# A lower bound for every wave function made of electron pairs in fixed orbitals: 6 electrons in 6 orbitals of the molecule N#[C][GaH][OH] with its Ga–H5 bond stretched to 1.70 Å

The molecule CH₂GaNO (SMILES N#[C][GaH][OH]), with its Ga–H5 bond stretched from 1.53 to 1.70 Å. It lies in the xy plane. Bond lengths in Å: Ga–O 1.69. We keep 6 electrons in 6 localized RHF/def2-SVP orbitals, and freeze the other 48. Filled in the mean field: 1 = σ(Ga–O), 2 = p(O), 3 = σ(Ga–H5). Empty: 4 = σ*(Ga–H5), 5 = pz(Ga), 6 = σ*(Ga–O). Only h_pp and the Coulomb and exchange integrals are kept, as no others matter below.

H = Σ h_pq E_pq + ½ Σ (pq|rs) (E_pq E_rs − δ_qr E_ps), where E_pq = a†_p↑ a_q↑ + a†_p↓ a_q↓. It is defined by these rounded integrals, in millihartree, with h_pq = h_qp and (pq|rs) = (qp|rs) = (rs|pq). Any others are zero.
h11 = −3560, h22 = −2944, h33 = −1904, h44 = −1467, h55 = −1600, h66 = −1752
(11|11) = 822, (11|22) = 658, (11|33) = 232, (11|44) = 263, (11|55) = 312, (11|66) = 458, (22|22) = 753, (22|33) = 207, (22|44) = 234, (22|55) = 275, (22|66) = 387, (33|33) = 519, (33|44) = 468, (33|55) = 278, (33|66) = 268, (44|44) = 455, (44|55) = 286, (44|66) = 280, (55|55) = 316, (55|66) = 292, (66|66) = 348
(12|12) = 89, (13|13) = 2, (14|14) = 8, (15|15) = 9, (16|16) = 85, (23|23) = 1, (24|24) = 8, (25|25) = 4, (26|26) = 17, (34|34) = 117, (35|35) = 24, (36|36) = 18, (45|45) = 28, (46|46) = 24, (56|56) = 22

Proved bounds are rounded outwards, the gaps between them come from the printed numbers, and a number after “at most” is rounded up. Means, estimates and other approximate numbers below are rounded one at a time, so a list of them can miss its exact total in the last digit, and one that shows as zero may just be small.

Let E be the lowest energy of 6 electrons among states in which each of these orbitals is either empty or doubly occupied (seniority zero). They include perfect pairing, the antisymmetrized geminal power and pair coupled cluster in these orbitals, so a lower bound on E limits the expectation value of H in any of those wave functions.

## Pairs as hard-core bosons

Let b_p = a_p↓ a_p↑ and N_p = b_p†b_p, which is 0 or 1. The b of different orbitals commute, and b_p b_p† = 1 − N_p. On these states
H = Σ_p (2 h_pp + (pp|pp)) N_p + Σ_{p<q} (4 (pp|qq) − 2 K_pq) N_p N_q + Σ_{p<q} K_pq (b_p†b_q + b_q†b_p),
with K_pq = (pq|pq). Count departures from the mean-field state Φ by x_i = 1 − N_i for its filled orbitals and x_a = N_a for its empty ones. Then the first two sums are
D = −10518 + 2920 x1 + 1855 x2 + 1539 x3 + 1115 x4 + 502 x5 + 1056 x6 + 2454 x1x2 + 924 x1x3 − 1036 x1x4 − 1230 x1x5 − 1662 x1x6 + 826 x2x3 − 920 x2x4 − 1092 x2x5 − 1514 x2x6 − 1638 x3x4 − 1064 x3x5 − 1036 x3x6 + 1088 x4x5 + 1072 x4x6 + 1124 x5x6

## A trial state

Moving a pair from i to a raises D by some Δ. If that were the only excitation, it would have the amplitude −t, with t = K/(Δ/2 + √(Δ²/4 + K²)), and would lower the energy by K t. These are the main ones.

| i → a | K | Δ | t | K t |
| --- | --- | --- | --- | --- |
| 1 → 4 | 8 | 2999 | 0.003 | 0.0 |
| 1 → 5 | 9 | 2192 | 0.004 | 0.0 |
| 1 → 6 | 85 | 2314 | 0.037 | 3.1 |
| 2 → 4 | 8 | 2050 | 0.004 | 0.0 |
| 2 → 5 | 4 | 1265 | 0.003 | 0.0 |
| 2 → 6 | 17 | 1397 | 0.012 | 0.2 |
| 3 → 4 | 117 | 1016 | 0.114 | 13.3 |
| 3 → 5 | 24 | 977 | 0.025 | 0.6 |
| 3 → 6 | 18 | 1559 | 0.012 | 0.2 |

Tuning the amplitudes numerically for the lowest energy gives
ψ = exp(−0.04 b6†b1 − 0.01 b6†b2 − 0.11 b4†b3 − 0.02 b5†b3 − 0.01 b6†b3) Φ.
Summing exactly over its 10 configurations gives ⟨x⟩ ≈ (0.002, 0.000, 0.012, 0.012, 0.000, 0.002). D has the mean −10501.48 and the hops −33.59, both rounded up, so E ≤ −10535.0.

## A nearly linear bound on D

The squares will need a positive multiple of each x, so first get rid of most of D's products. They are large, but they are nearly those of the square of the total charge. With y_i = −x_i and y_a = x_a, the sum Σ y is zero, so we may subtract (Σ λ_p y_p)(Σ y). That takes λ_p + λ_q from the coefficient of each y_p y_q, and λ_p from that of x_p, as x² = x. If every y_p y_q had the same coefficient, taking each λ to be half of it would remove them all. In general we tune the λ numerically for the best final bound, together with the bounds on the products that remain. That tuning allows the square of any combination of the b, or of the b†, and not only the simpler squares in the next section. Tuning the λ, with general squares and nothing rounded, reaches a lower bound of about −10535.5 (computed, not proved). With
λ = (699, 583, 301, 337, 531, 735),
D = −10518 + 2221 x1 + 1272 x2 + 1238 x3 + 778 x4 − 29 x5 + 321 x6 + 1172 x1x2 − 76 x1x3 − 228 x1x6 − 58 x2x3 + 22 x2x5 − 196 x2x6 − 1000 x3x4 − 232 x3x5 + 220 x4x5 − 142 x5x6
Keep each positive product k_ia x_i x_a whose filled and empty orbitals are joined by a hop, and drop the other positive products. Bound each negative one by its own x, using x_p (1 − x_q) ≥ 0:
−76 x1x3 ≥ −76 x1, −228 x1x6 ≥ −228 x1, −58 x2x3 ≥ −58 x2, −196 x2x6 ≥ −196 x2, −1000 x3x4 ≥ −1000 x4, −232 x3x5 ≥ −232 x5, −142 x5x6 ≥ −142 x5
That leaves
D ≥ −10518 + 1917 x1 + 1018 x2 + 1238 x3 − 222 x4 − 403 x5 + 321 x6 + 22 x2x5

## Squares that vanish to first order

To first order in its amplitudes, a state like ψ is annihilated by B_i = b_i† + Σ_a t_ia b_a† and by B_a = b_a + Σ_i t_ia b_i. Subtract Σ z_p B_p†B_p from H. Subtract the square of b_i†b_a + t_ia too, with the weight k_ia, which uses up a kept product and costs k_ia t_ia². That removes the hop between i and a exactly if t_ia = K_ia/(z_i + z_a + k_ia). The squares of the B also contain z_p x_p + r_p (1 − x_p), where r_p = Σ_q z_q t_pq², which we round up, and the r are what lowers the bound. A hop c between two filled or two empty orbitals becomes a square when |c| (x_p + x_q) is added, so that is taken from the x too. The z should be as large as all this allows. Subtracting μ Σ y trades the filled orbitals' coefficients against the empty ones'. The numerically tuned value μ = −690 leaves room for
z = (1138, 239, 552, 426, 239, 968)
B1 = b1† + (8/1564) b4† + (9/1377) b5† + (85/2106) b6†
B2 = b2† + (8/665) b4† + (4/500) b5† + (17/1207) b6†
B3 = b3† + (117/978) b4† + (24/791) b5† + (18/1520) b6†
B4 = b4 + (8/1564) b1 + (8/665) b2 + (117/978) b3
B5 = b5 + (9/1377) b1 + (4/500) b2 + (24/791) b3
B6 = b6 + (85/2106) b1 + (17/1207) b2 + (18/1520) b3

The squares' cross terms also change the hops between two filled or two empty orbitals, to c = K_pq − Σ_s z_s t_ps t_qs. The table below adds up their unrounded sizes for each orbital, and rounds up. The c are about
88.4 for 1–2, 1.2 for 1–3, 0.2 for 2–3, 25.9 for 4–5, 22.9 for 4–6, 21.5 for 5–6

| orbital | coefficient of x, with μ | z | r | sizes of its leftover hops | what is left |
| --- | --- | --- | --- | --- | --- |
| 1 | 1227 | 1138 | 1.6 | 89.7 | 0.9 |
| 2 | 328 | 239 | 0.27 | 88.6 | 0.67 |
| 3 | 548 | 552 | 6.46 | 1.4 | 1.06 |
| 4 | 468 | 426 | 7.97 | 48.9 | 1.07 |
| 5 | 287 | 239 | 0.58 | 47.5 | 1.08 |
| 6 | 1011 | 968 | 1.98 | 44.5 | 0.48 |

No leftover is negative. The terms k t² add up to at most 0.01. Hence E ≥ −10518 − 1.6 − 0.27 − 6.46 − 7.97 − 0.58 − 1.98 − 0.01 = −10536.87.

The lower bound is at most 1.9 below the upper bound. Evaluating each nonnegative part in ψ shows where that slack lies.

| part | slack |
| --- | --- |
| the squares for the filled orbitals | 0.3 |
| the squares for the empty orbitals | 0.2 |
| the squares for the leftover hops | 1.1 |
| the squares of the b_i†b_a + t | 0.0 |
| the products that were dropped or bounded | 0.2 |
| the leftover terms in x, and rounding | 0.1 |

## Putting the other hops to work

A hop K between two filled or two empty orbitals was paid for by the plain square of b_p + b_q or its adjoint, which doesn't vanish on ψ. Use the square of B_p + B_q instead. It pays for part of the main hops as well, and should win back up to about K Σ_s (t_ps + t_qs)².

| hop | K | estimated gain |
| --- | --- | --- |
| 1–2 | 89 | 0.3 |
| 1–3 | 2 | 0.0 |
| 2–3 | 1 | 0.0 |
| 4–5 | 28 | 0.6 |
| 4–6 | 24 | 0.5 |
| 5–6 | 22 | 0.1 |

Do this for 1–2, 1–3, 4–5, 4–6 and 5–6, and skip any hop whose estimate is under 5% of the largest. So subtract Σ Z_pq B_p†B_q, where the matrix Z has z on its diagonal and these K off it, and is positive definite. The amplitudes must now solve Σ_j Z_ij t_ja + Σ_b t_ib Z_ba + k_ia t_ia = K_ia, and r_p = Σ t_pq Z_qs t_sp. With μ = −710, take
z = (1207, 307, 533, 492, 305, 1031)
B1 = b1† + 0.0035 b4† + 0.005 b5† + 0.0375 b6†
B2 = b2† + 0.0092 b4† + 0.0049 b5† + 0.01 b6†
B3 = b3† + 0.1132 b4† + 0.0246 b5† + 0.0094 b6†
B4 = b4 + 0.0035 b1 + 0.0092 b2 + 0.1132 b3
B5 = b5 + 0.005 b1 + 0.0049 b2 + 0.0246 b3
B6 = b6 + 0.0375 b1 + 0.01 b2 + 0.0094 b3

The squares' cross terms also change the hops between two filled or two empty orbitals, to c = K_pq − Z_pq − Σ t_ps Z_su t_uq. The table below adds up their unrounded sizes for each orbital, and rounds up. The c are about
−0.4 for 1–2, −0.7 for 1–3, 0.3 for 2–3, −1.5 for 4–5, −0.8 for 4–6, −0.4 for 5–6

| orbital | coefficient of x, with μ | z | r | sizes of its leftover hops | what is left |
| --- | --- | --- | --- | --- | --- |
| 1 | 1207 | 1207 | 1.48 | 1.2 | 0.28 |
| 2 | 308 | 307 | 0.17 | 0.8 | 0.37 |
| 3 | 528 | 533 | 6.8 | 1.1 | 0.7 |
| 4 | 488 | 492 | 6.88 | 2.4 | 0.48 |
| 5 | 307 | 305 | 0.37 | 2 | 0.37 |
| 6 | 1031 | 1031 | 1.85 | 1.2 | 0.65 |

No leftover is negative. Rounding the amplitudes leaves hops between filled and empty orbitals whose sizes add up to at most 0.3. The terms k t² add up to at most 0.01. Hence E ≥ −10518 − 1.48 − 0.17 − 6.8 − 6.88 − 0.37 − 1.85 − 0.3 − 0.01 = −10535.86.

The lower bound is at most 0.9 below the upper bound. Evaluating each nonnegative part in ψ shows where that slack lies.

| part | slack |
| --- | --- |
| the squares for the filled orbitals | 0.1 |
| the squares for the empty orbitals | 0.1 |
| the squares for the leftover hops | 0.0 |
| the squares of the b_i†b_a + t | 0.0 |
| the products that were dropped or bounded | 0.2 |
| the leftover terms in x, and rounding | 0.3 |
| rounding of the total and of the rows above | 0.2 |

## Result

So, rounding outwards, −10535.9 ≤ E ≤ −10535.0 is proved for this Hamiltonian. The window is 0.9 millihartree wide, against the 17 by which the upper bound lies below the mean-field determinant. Diagonalizing in floating point gives E ≈ −10535.2, which isn't part of the proof.

# The same method for 6 electrons in 6 orbitals of the molecule N#[C][GaH][OH] with its Ga–H5 bond stretched to 2.25 Å

The molecule CH₂GaNO (SMILES N#[C][GaH][OH]), with its Ga–H5 bond stretched from 1.53 to 2.25 Å. It lies in the xy plane. Bond lengths in Å: Ga–O 1.69. We keep 6 electrons in 6 localized RHF/def2-SVP orbitals, and freeze the other 48. Filled in the mean field: 1 = σ(Ga–O), 2 = p(O), 3 = σ(Ga–H5). Empty: 4 = σ*(Ga–H5), 5 = pz(Ga), 6 = σ*(Ga–O). Only h_pp and the Coulomb and exchange integrals are kept, as no others matter below.

H = Σ h_pq E_pq + ½ Σ (pq|rs) (E_pq E_rs − δ_qr E_ps), where E_pq = a†_p↑ a_q↑ + a†_p↓ a_q↓. It is defined by these rounded integrals, in millihartree, with h_pq = h_qp and (pq|rs) = (qp|rs) = (rs|pq). Any others are zero.
h11 = −3528, h22 = −2913, h33 = −1661, h44 = −1480, h55 = −1553, h66 = −1710
(11|11) = 819, (11|22) = 659, (11|33) = 209, (11|44) = 248, (11|55) = 312, (11|66) = 458, (22|22) = 750, (22|33) = 189, (22|44) = 221, (22|55) = 274, (22|66) = 388, (33|33) = 440, (33|44) = 413, (33|55) = 248, (33|66) = 241, (44|44) = 417, (44|55) = 268, (44|66) = 264, (55|55) = 316, (55|66) = 292, (66|66) = 349
(12|12) = 91, (13|13) = 2, (14|14) = 9, (15|15) = 9, (16|16) = 85, (23|23) = 1, (24|24) = 8, (25|25) = 4, (26|26) = 17, (34|34) = 122, (35|35) = 21, (36|36) = 16, (45|45) = 27, (46|46) = 24, (56|56) = 23

Let E be the lowest energy of 6 electrons among states in which each of these orbitals is either empty or doubly occupied (seniority zero).

## Pairs as hard-core bosons

On these states
H = Σ_p (2 h_pp + (pp|pp)) N_p + Σ_{p<q} (4 (pp|qq) − 2 K_pq) N_p N_q + Σ_{p<q} K_pq (b_p†b_q + b_q†b_p),
with K_pq = (pq|pq). Count departures from the mean-field state Φ by x_i = 1 − N_i for its filled orbitals and x_a = N_a for its empty ones. Then the first two sums are
D = −10155 + 2951 x1 + 1868 x2 + 1296 x3 + 707 x4 + 478 x5 + 1041 x6 + 2454 x1x2 + 832 x1x3 − 974 x1x4 − 1230 x1x5 − 1662 x1x6 + 754 x2x3 − 868 x2x4 − 1088 x2x5 − 1518 x2x6 − 1408 x3x4 − 950 x3x5 − 932 x3x6 + 1018 x4x5 + 1008 x4x6 + 1122 x5x6

## A trial state

| i → a | K | Δ | t | K t |
| --- | --- | --- | --- | --- |
| 1 → 4 | 9 | 2684 | 0.003 | 0.0 |
| 1 → 5 | 9 | 2199 | 0.004 | 0.0 |
| 1 → 6 | 85 | 2330 | 0.036 | 3.1 |
| 2 → 4 | 8 | 1707 | 0.005 | 0.0 |
| 2 → 5 | 4 | 1258 | 0.003 | 0.0 |
| 2 → 6 | 17 | 1391 | 0.012 | 0.2 |
| 3 → 4 | 122 | 595 | 0.197 | 24.0 |
| 3 → 5 | 21 | 824 | 0.025 | 0.5 |
| 3 → 6 | 16 | 1405 | 0.011 | 0.2 |

Tuning the amplitudes numerically for the lowest energy gives
ψ = exp(−0.04 b6†b1 − 0.01 b6†b2 − 0.2 b4†b3 − 0.02 b5†b3 − 0.01 b6†b3) Φ.
Summing exactly over its 10 configurations gives ⟨x⟩ ≈ (0.002, 0.000, 0.039, 0.038, 0.000, 0.002). D has the mean −10127.8 and the hops −54.7, both rounded up, so E ≤ −10182.5.

## A nearly linear bound on D

With y_i = −x_i and y_a = x_a, the sum Σ y is zero, so we may subtract (Σ λ_p y_p)(Σ y). Tuning the λ, with general squares and nothing rounded, reaches a lower bound of about −10183.0 (computed, not proved). With
λ = (699, 593, 171, 275, 531, 761),
D = −10155 + 2252 x1 + 1275 x2 + 1125 x3 + 432 x4 − 53 x5 + 280 x6 + 1162 x1x2 − 38 x1x3 − 202 x1x6 − 10 x2x3 + 36 x2x5 − 164 x2x6 − 962 x3x4 − 248 x3x5 + 212 x4x5 − 28 x4x6 − 170 x5x6
Keep each positive product k_ia x_i x_a whose filled and empty orbitals are joined by a hop, and drop the other positive products. Bound each negative one by its own x, using x_p (1 − x_q) ≥ 0:
−38 x1x3 ≥ −38 x1, −202 x1x6 ≥ −202 x1, −10 x2x3 ≥ −10 x2, −164 x2x6 ≥ −164 x2, −962 x3x4 ≥ −962 x4, −248 x3x5 ≥ −248 x5, −28 x4x6 ≥ −28 x6, −170 x5x6 ≥ −170 x5
That leaves
D ≥ −10155 + 2012 x1 + 1101 x2 + 1125 x3 − 530 x4 − 471 x5 + 252 x6 + 36 x2x5

## Squares that vanish to first order

Subtract Σ z_p B_p†B_p from H. Subtract the square of b_i†b_a + t_ia too, with the weight k_ia, which uses up a kept product and costs k_ia t_ia². That removes the hop between i and a exactly if t_ia = K_ia/(z_i + z_a + k_ia). The numerically tuned value μ = −786 leaves room for
z = (1135, 224, 348, 224, 268, 994)
B1 = b1† + (9/1359) b4† + (9/1403) b5† + (85/2129) b6†
B2 = b2† + (8/448) b4† + (4/528) b5† + (17/1218) b6†
B3 = b3† + (122/572) b4† + (21/616) b5† + (16/1342) b6†
B4 = b4 + (9/1359) b1 + (8/448) b2 + (122/572) b3
B5 = b5 + (9/1403) b1 + (4/528) b2 + (21/616) b3
B6 = b6 + (85/2129) b1 + (17/1218) b2 + (16/1342) b3

The squares' cross terms also change the hops between two filled or two empty orbitals, to c = K_pq − Σ_s z_s t_ps t_qs. The table below adds up their unrounded sizes for each orbital, and rounds up. The c are about
90.4 for 1–2, 1.2 for 1–3, −0.1 for 2–3, 24.4 for 4–5, 22.8 for 4–6, 22.5 for 5–6

| orbital | coefficient of x, with μ | z | r | sizes of its leftover hops | what is left |
| --- | --- | --- | --- | --- | --- |
| 1 | 1226 | 1135 | 1.61 | 91.6 | 1.01 |
| 2 | 315 | 224 | 0.29 | 90.5 | 0.79 |
| 3 | 339 | 348 | 10.65 | 1.3 | 0.35 |
| 4 | 256 | 224 | 15.96 | 47.2 | 0.76 |
| 5 | 315 | 268 | 0.47 | 47 | 0.47 |
| 6 | 1038 | 994 | 1.91 | 45.4 | 0.51 |

No leftover is negative. The terms k t² add up to at most 0.01. Hence E ≥ −10155 − 1.61 − 0.29 − 10.65 − 15.96 − 0.47 − 1.91 − 0.01 = −10185.9.

The lower bound is at most 3.4 below the upper bound.

| part | slack |
| --- | --- |
| the squares for the filled orbitals | 0.4 |
| the squares for the empty orbitals | 0.2 |
| the squares for the leftover hops | 2.5 |
| the squares of the b_i†b_a + t | 0.0 |
| the products that were dropped or bounded | 0.2 |
| the leftover terms in x, and rounding | 0.1 |

## Putting the other hops to work

A hop K between two filled or two empty orbitals was paid for by the plain square of b_p + b_q or its adjoint, which doesn't vanish on ψ. Use the square of B_p + B_q instead.

| hop | K | estimated gain |
| --- | --- | --- |
| 1–2 | 91 | 0.3 |
| 1–3 | 2 | 0.1 |
| 2–3 | 1 | 0.1 |
| 4–5 | 27 | 1.7 |
| 4–6 | 24 | 1.3 |
| 5–6 | 23 | 0.1 |

Do this for 1–2, 1–3, 4–5, 4–6 and 5–6, and skip any hop whose estimate is under 5% of the largest. So subtract Σ Z_pq B_p†B_q, where the matrix Z has z on its diagonal and these K off it, and is positive definite. The amplitudes must now solve Σ_j Z_ij t_ja + Σ_b t_ib Z_ba + k_ia t_ia = K_ia, and r_p = Σ t_pq Z_qs t_sp. With μ = −809, take
z = (1202, 291, 326, 289, 336, 1061)
B1 = b1† + 0.0043 b4† + 0.0049 b5† + 0.0371 b6†
B2 = b2† + 0.0125 b4† + 0.0045 b5† + 0.0098 b6†
B3 = b3† + 0.197 b4† + 0.0234 b5† + 0.0077 b6†
B4 = b4 + 0.0043 b1 + 0.0125 b2 + 0.197 b3
B5 = b5 + 0.0049 b1 + 0.0045 b2 + 0.0234 b3
B6 = b6 + 0.0371 b1 + 0.0098 b2 + 0.0077 b3

The squares' cross terms also change the hops between two filled or two empty orbitals, to c = K_pq − Z_pq − Σ t_ps Z_su t_uq. The table below adds up their unrounded sizes for each orbital, and rounds up. The c are about
−0.4 for 1–2, −0.8 for 1–3, 0.1 for 2–3, −1.6 for 4–5, −0.8 for 4–6, −0.3 for 5–6

| orbital | coefficient of x, with μ | z | r | sizes of its leftover hops | what is left |
| --- | --- | --- | --- | --- | --- |
| 1 | 1203 | 1202 | 1.5 | 1.3 | 1.2 |
| 2 | 292 | 291 | 0.17 | 0.6 | 0.57 |
| 3 | 316 | 326 | 11.8 | 0.9 | 0.9 |
| 4 | 279 | 289 | 12.74 | 2.4 | 0.34 |
| 5 | 338 | 336 | 0.22 | 1.9 | 0.32 |
| 6 | 1061 | 1061 | 1.77 | 1.1 | 0.67 |

No leftover is negative. Rounding the amplitudes leaves hops between filled and empty orbitals whose sizes add up to at most 0.24. The terms k t² add up to at most 0.01. Hence E ≥ −10155 − 1.5 − 0.17 − 11.8 − 12.74 − 0.22 − 1.77 − 0.24 − 0.01 = −10183.45.

The lower bound is at most 1.0 below the upper bound.

| part | slack |
| --- | --- |
| the squares for the filled orbitals | 0.2 |
| the squares for the empty orbitals | 0.1 |
| the squares for the leftover hops | 0.1 |
| the squares of the b_i†b_a + t | 0.0 |
| the products that were dropped or bounded | 0.2 |
| the leftover terms in x, and rounding | 0.3 |
| rounding of the total and of the rows above | 0.1 |

## Result

So, rounding outwards, −10183.5 ≤ E ≤ −10182.5 is proved for this Hamiltonian. The window is 1.0 millihartree wide, against the 27.5 by which the upper bound lies below the mean-field determinant. Diagonalizing in floating point gives E ≈ −10182.7, which isn't part of the proof.

# The same method for 6 electrons in 6 orbitals of the molecule N#[C][GaH][OH] with its Ga–H5 bond stretched to 3.15 Å

The molecule CH₂GaNO (SMILES N#[C][GaH][OH]), with its Ga–H5 bond stretched from 1.53 to 3.15 Å. It lies in the xy plane. Bond lengths in Å: Ga–O 1.69. We keep 6 electrons in 6 localized RHF/def2-SVP orbitals, and freeze the other 48. Filled in the mean field: 1 = σ(Ga–O), 2 = p(O), 3 = σ(Ga–H5). Empty: 4 = σ*(Ga–H5), 5 = pz(Ga), 6 = σ*(Ga–O). Only h_pp and the Coulomb and exchange integrals are kept, as no others matter below.

H = Σ h_pq E_pq + ½ Σ (pq|rs) (E_pq E_rs − δ_qr E_ps), where E_pq = a†_p↑ a_q↑ + a†_p↓ a_q↓. It is defined by these rounded integrals, in millihartree, with h_pq = h_qp and (pq|rs) = (qp|rs) = (rs|pq). Any others are zero.
h11 = −3495, h22 = −2875, h33 = −1408, h44 = −1420, h55 = −1501, h66 = −1659
(11|11) = 816, (11|22) = 660, (11|33) = 183, (11|44) = 234, (11|55) = 312, (11|66) = 458, (22|22) = 746, (22|33) = 167, (22|44) = 208, (22|55) = 275, (22|66) = 387, (33|33) = 363, (33|44) = 344, (33|55) = 214, (33|66) = 208, (44|44) = 356, (44|55) = 250, (44|66) = 246, (55|55) = 316, (55|66) = 292, (66|66) = 348
(12|12) = 93, (13|13) = 2, (14|14) = 12, (15|15) = 9, (16|16) = 85, (23|23) = 1, (24|24) = 7, (25|25) = 4, (26|26) = 17, (34|34) = 130, (35|35) = 19, (36|36) = 14, (45|45) = 28, (46|46) = 26, (56|56) = 23

Let E be the lowest energy of 6 electrons among states in which each of these orbitals is either empty or doubly occupied (seniority zero).

## Pairs as hard-core bosons

On these states
H = Σ_p (2 h_pp + (pp|pp)) N_p + Σ_{p<q} (4 (pp|qq) − 2 K_pq) N_p N_q + Σ_{p<q} K_pq (b_p†b_q + b_q†b_p),
with K_pq = (pq|pq). Count departures from the mean-field state Φ by x_i = 1 − N_i for its filled orbitals and x_a = N_a for its empty ones. Then the first two sums are
D = −9783 + 2992 x1 + 1884 x2 + 1059 x3 + 362 x4 + 454 x5 + 1010 x6 + 2454 x1x2 + 728 x1x3 − 912 x1x4 − 1230 x1x5 − 1662 x1x6 + 666 x2x3 − 818 x2x4 − 1092 x2x5 − 1514 x2x6 − 1116 x3x4 − 818 x3x5 − 804 x3x6 + 944 x4x5 + 932 x4x6 + 1122 x5x6

## A trial state

| i → a | K | Δ | t | K t |
| --- | --- | --- | --- | --- |
| 1 → 4 | 12 | 2442 | 0.005 | 0.1 |
| 1 → 5 | 9 | 2216 | 0.004 | 0.0 |
| 1 → 6 | 85 | 2340 | 0.036 | 3.1 |
| 2 → 4 | 7 | 1428 | 0.005 | 0.0 |
| 2 → 5 | 4 | 1246 | 0.003 | 0.0 |
| 2 → 6 | 17 | 1380 | 0.012 | 0.2 |
| 3 → 4 | 130 | 305 | 0.3684 | 47.9 |
| 3 → 5 | 19 | 695 | 0.027 | 0.5 |
| 3 → 6 | 14 | 1265 | 0.011 | 0.2 |

Tuning the amplitudes numerically for the lowest energy gives
ψ = exp(−0.04 b6†b1 − 0.01 b6†b2 − 0.37 b4†b3 − 0.01 b5†b3) Φ.
Summing exactly over its 9 configurations gives ⟨x⟩ ≈ (0.002, 0.000, 0.120, 0.120, 0.000, 0.002). D has the mean −9742.3 and the hops −91.8, both rounded up, so E ≤ −9834.1.

## A nearly linear bound on D

With y_i = −x_i and y_a = x_a, the sum Σ y is zero, so we may subtract (Σ λ_p y_p)(Σ y). Tuning the λ, with general squares and nothing rounded, reaches a lower bound of about −9834.5 (computed, not proved). With
λ = (704, 610, 76, 208, 526, 728),
D = −9783 + 2288 x1 + 1274 x2 + 983 x3 + 154 x4 − 72 x5 + 282 x6 + 1140 x1x2 − 52 x1x3 − 230 x1x6 − 20 x2x3 + 44 x2x5 − 176 x2x6 − 832 x3x4 − 216 x3x5 + 210 x4x5 − 4 x4x6 − 132 x5x6
Keep each positive product k_ia x_i x_a whose filled and empty orbitals are joined by a hop, and drop the other positive products. Bound each negative one by its own x, using x_p (1 − x_q) ≥ 0:
−52 x1x3 ≥ −52 x1, −230 x1x6 ≥ −230 x1, −20 x2x3 ≥ −20 x2, −176 x2x6 ≥ −176 x2, −832 x3x4 ≥ −832 x4, −216 x3x5 ≥ −216 x5, −4 x4x6 ≥ −4 x6, −132 x5x6 ≥ −132 x5
That leaves
D ≥ −9783 + 2006 x1 + 1078 x2 + 983 x3 − 678 x4 − 420 x5 + 278 x6 + 44 x2x5

## Squares that vanish to first order

Subtract Σ z_p B_p†B_p from H. Subtract the square of b_i†b_a + t_ia too, with the weight k_ia, which uses up a kept product and costs k_ia t_ia². That removes the hop between i and a exactly if t_ia = K_ia/(z_i + z_a + k_ia). The numerically tuned value μ = −741 leaves room for
z = (1172, 244, 251, 58, 274, 973)
B1 = b1† + (12/1230) b4† + (9/1446) b5† + (85/2145) b6†
B2 = b2† + (7/302) b4† + (4/562) b5† + (17/1217) b6†
B3 = b3† + (130/309) b4† + (19/525) b5† + (14/1224) b6†
B4 = b4 + (12/1230) b1 + (7/302) b2 + (130/309) b3
B5 = b5 + (9/1446) b1 + (4/562) b2 + (19/525) b3
B6 = b6 + (85/2145) b1 + (17/1217) b2 + (14/1224) b3

The squares' cross terms also change the hops between two filled or two empty orbitals, to c = K_pq − Σ_s z_s t_ps t_qs. The table below adds up their unrounded sizes for each orbital, and rounds up. The c are about
92.4 for 1–2, 1.3 for 1–3, 0.2 for 2–3, 24.1 for 4–5, 24.3 for 4–6, 22.6 for 5–6

| orbital | coefficient of x, with μ | z | r | sizes of its leftover hops | what is left |
| --- | --- | --- | --- | --- | --- |
| 1 | 1265 | 1172 | 1.55 | 93.7 | 0.85 |
| 2 | 337 | 244 | 0.24 | 92.7 | 0.54 |
| 3 | 242 | 251 | 10.76 | 1.5 | 0.26 |
| 4 | 63 | 58 | 44.67 | 48.4 | 1.27 |
| 5 | 321 | 274 | 0.39 | 46.7 | 0.69 |
| 6 | 1019 | 973 | 1.93 | 46.9 | 1.03 |

No leftover is negative. The terms k t² add up to at most 0.01. Hence E ≥ −9783 − 1.55 − 0.24 − 10.76 − 44.67 − 0.39 − 1.93 − 0.01 = −9842.55.

The lower bound is at most 8.5 below the upper bound.

| part | slack |
| --- | --- |
| the squares for the filled orbitals | 1.1 |
| the squares for the empty orbitals | 0.5 |
| the squares for the leftover hops | 6.5 |
| the squares of the b_i†b_a + t | 0.0 |
| the products that were dropped or bounded | 0.1 |
| the leftover terms in x, and rounding | 0.2 |
| rounding of the total and of the rows above | 0.1 |

## Putting the other hops to work

A hop K between two filled or two empty orbitals was paid for by the plain square of b_p + b_q or its adjoint, which doesn't vanish on ψ. Use the square of B_p + B_q instead.

| hop | K | estimated gain |
| --- | --- | --- |
| 1–2 | 93 | 0.4 |
| 1–3 | 2 | 0.4 |
| 2–3 | 1 | 0.2 |
| 4–5 | 28 | 5.9 |
| 4–6 | 26 | 5.0 |
| 5–6 | 23 | 0.1 |

Do this for 1–2, 1–3, 4–5 and 4–6, and skip any hop whose estimate is under 5% of the largest. So subtract Σ Z_pq B_p†B_q, where the matrix Z has z on its diagonal and these K off it, and is positive definite. The amplitudes must now solve Σ_j Z_ij t_ja + Σ_b t_ib Z_ba + k_ia t_ia = K_ia, and r_p = Σ t_pq Z_qs t_sp. With μ = −831, take
z = (1174, 246, 174, 175, 386, 1087)
B1 = b1† + 0.0065 b4† + 0.0054 b5† + 0.0371 b6†
B2 = b2† + 0.0143 b4† + 0.0046 b5† + 0.0099 b6†
B3 = b3† + 0.371 b4† + 0.0154 b5† + 0.0034 b6†
B4 = b4 + 0.0065 b1 + 0.0143 b2 + 0.371 b3
B5 = b5 + 0.0054 b1 + 0.0046 b2 + 0.0154 b3
B6 = b6 + 0.0371 b1 + 0.0099 b2 + 0.0034 b3

The squares' cross terms also change the hops between two filled or two empty orbitals, to c = K_pq − Z_pq − Σ t_ps Z_su t_uq. The table below adds up their unrounded sizes for each orbital, and rounds up. The c are about
−0.4 for 1–2, −1.0 for 1–3, −0.1 for 2–3, −1.1 for 4–5, −0.6 for 4–6, 22.7 for 5–6

| orbital | coefficient of x, with μ | z | r | sizes of its leftover hops | what is left |
| --- | --- | --- | --- | --- | --- |
| 1 | 1175 | 1174 | 1.53 | 1.5 | 1.03 |
| 2 | 247 | 246 | 0.17 | 0.6 | 0.57 |
| 3 | 152 | 174 | 24.58 | 1.2 | 1.38 |
| 4 | 153 | 175 | 24.08 | 1.7 | 0.38 |
| 5 | 411 | 386 | 0.09 | 23.8 | 1.29 |
| 6 | 1109 | 1087 | 1.72 | 23.4 | 0.32 |

No leftover is negative. Rounding the amplitudes leaves hops between filled and empty orbitals whose sizes add up to at most 0.22. The terms k t² add up to at most 0.01. Hence E ≥ −9783 − 1.53 − 0.17 − 24.58 − 24.08 − 0.09 − 1.72 − 0.22 − 0.01 = −9835.4.

The lower bound is at most 1.3 below the upper bound.

| part | slack |
| --- | --- |
| the squares for the filled orbitals | 0.2 |
| the squares for the empty orbitals | 0.1 |
| the squares for the leftover hops | 0.4 |
| the squares of the b_i†b_a + t | 0.0 |
| the products that were dropped or bounded | 0.1 |
| the leftover terms in x, and rounding | 0.5 |

## Result

So −9835.4 ≤ E ≤ −9834.1 is proved for this Hamiltonian. The window is 1.3 millihartree wide, against the 51.1 by which the upper bound lies below the mean-field determinant. Diagonalizing in floating point gives E ≈ −9834.3, which isn't part of the proof.